Three different atoms in a one-dimensional trap

Atoms A, B and C of masses 1, 6 and 2 move on a continuous line, each in a harmonic trap with ħ = ω = 1. Pairs repel by gδ(x − x′), with g(AB) = 5, g(AC) = 3 and g(BC) = 10. E is the lowest level of even parity of the internal motion, without the centre of mass's ½.

Bounds are rounded outwards (lower ones down, upper ones up). Gaps come from the printed numbers.

In mass-scaled coordinates this is a plane oscillator, where a pair of reduced mass μ makes a δ line of strength γ = g√μ: 5√(6/7) = 4.6291 for AB, 3√(2/3) = 2.4495 for AC and 10√(3/2) = 12.247 for BC. Each ordering fills a wedge of angle φ, with cos²φ = (6/7) × (2/3)/1² = 4/7 (40.89°) for BAC, cos²φ = (6/7) × (3/2)/6² = 1/28 (79.11°) for ABC and cos²φ = (2/3) × (3/2)/2² = 1/4 (60.00°) for ACB. Free levels are 1, 3, 3, 3, 5, 5, 5, 5, …, and hard cores on all three pairs give 1 + 180°/79.11° in ABC, so 1 ≤ E ≤ 3.276.

In the free state with (0, 0) quanta along and across AB, √π V = 4.6291 + 2.4495 + 12.247 ≈ 19.326, so first order estimates 1 + 19.326/√π = 11.904, beyond even the hard-core value.

Weinstein weakens each line by letting it act on only n Hermite modes. With G their free resolvent, each negative eigenvalue of 1/γ + G(ε) is a level lifted above ε. Take ε = 2.38 and the mode exp(−x²/2), which leaves 1.88 for the motion across. On one line G = Γ(−0.69)/2Γ(−0.19) = 0.3451. Between lines √π G = Σⱼ C(2j, j) 4⁻ʲ cos²ʲφ/(2j + 1 − ε):
AB and AC: −1/1.38 + (2/7)/0.62 + (6/49)/2.62 + (20/343)/4.62 + (10/343)/6.62 + …, so the whole series gives G = −0.1111
AB and BC: −1/1.38 + (1/56)/0.62 + (3/6272)/2.62 + 1.42×10⁻⁵/4.62 + 4.45×10⁻⁷/6.62 + …, so G = −0.3925
AC and BC: −1/1.38 + (1/8)/0.62 + (3/128)/2.62 + (5/1024)/4.62 + 0.00107/6.62 + …, so G = −0.2893.
On AB, AC and BC, 1/γ + G = [[0.2160 + 0.3451, −0.1111, −0.3925], [−0.1111, 0.4082 + 0.3451, −0.2893], [−0.3925, −0.2893, 0.0816 + 0.3451]], with eigenvalues −0.017, 0.783 and 0.975. Of one free level under 2.38, none can stay, so E ≥ 2.38. At 2.43, [[0.618, −0.073, −0.377], [−0.073, 0.810, −0.265], [−0.377, −0.265, 0.483]] lifts zero of one, too few.

Rayleigh–Ritz with polynomials in each wedge's polar coordinates gives upper bounds. Gaps are relative to the shift from 1, about 2.06.
n | trial functions | lower | upper | gap | time
1 | hard cores | 2.38 | 3.28 | 44% | 0.12 s
2 | 19 | 3.022 | 3.067 | 2.2% | 0.14 s
4 | 61 | 3.0548 | 3.0590 | 0.20% | 0.17 s
8 | 127 | 3.05810 | 3.05891 | 0.039% | 0.25 s
16 | 271 | 3.05870 | 3.05891 | 0.010% | 0.54 s
32 | 433 | 3.058846 | 3.058902 | 0.0027% | 1.2 s
So 3.058846 ≤ E ≤ 3.058902. Eight modes give 2.309 without AB (whose trial ⟨V⟩ is 0.145), 2.602 without AC (whose trial ⟨V⟩ is 0.036) and 2.081 without BC (whose trial ⟨V⟩ is 0.072).

The same methods enclose the other low levels of this symmetry.
level | free | bounds (lower at n = 8) | all cores hard
second | 3 | [3.55445, 3.55460] | 1 + 180°/60.00° ≈ 4.000 in ACB
third | 3 | [4.61668, 4.61684] | 3 + 180°/79.11° ≈ 5.275 in ABC
fourth | 3 | [5.0055, 5.0087] | 1 + 180°/40.89° ≈ 5.402 in BAC
fifth | 5 | [5.384730, 5.384750] | 1 + 360°/79.11° ≈ 5.551 in ABC
sixth | 5 | [5.50590, 5.50635] | 3 + 180°/60.00° ≈ 6.000 in ACB

Scaling all couplings:
g(AB), g(AC), g(BC) | lower at n = 16 | upper
0.5, 0.3, 1 | 1.77515 | 1.77529
2.5, 1.5, 5 | 2.78280 | 2.78319
10, 6, 20 | 3.17462 | 3.17473
50, 30, 100 | 3.255642 | 3.255697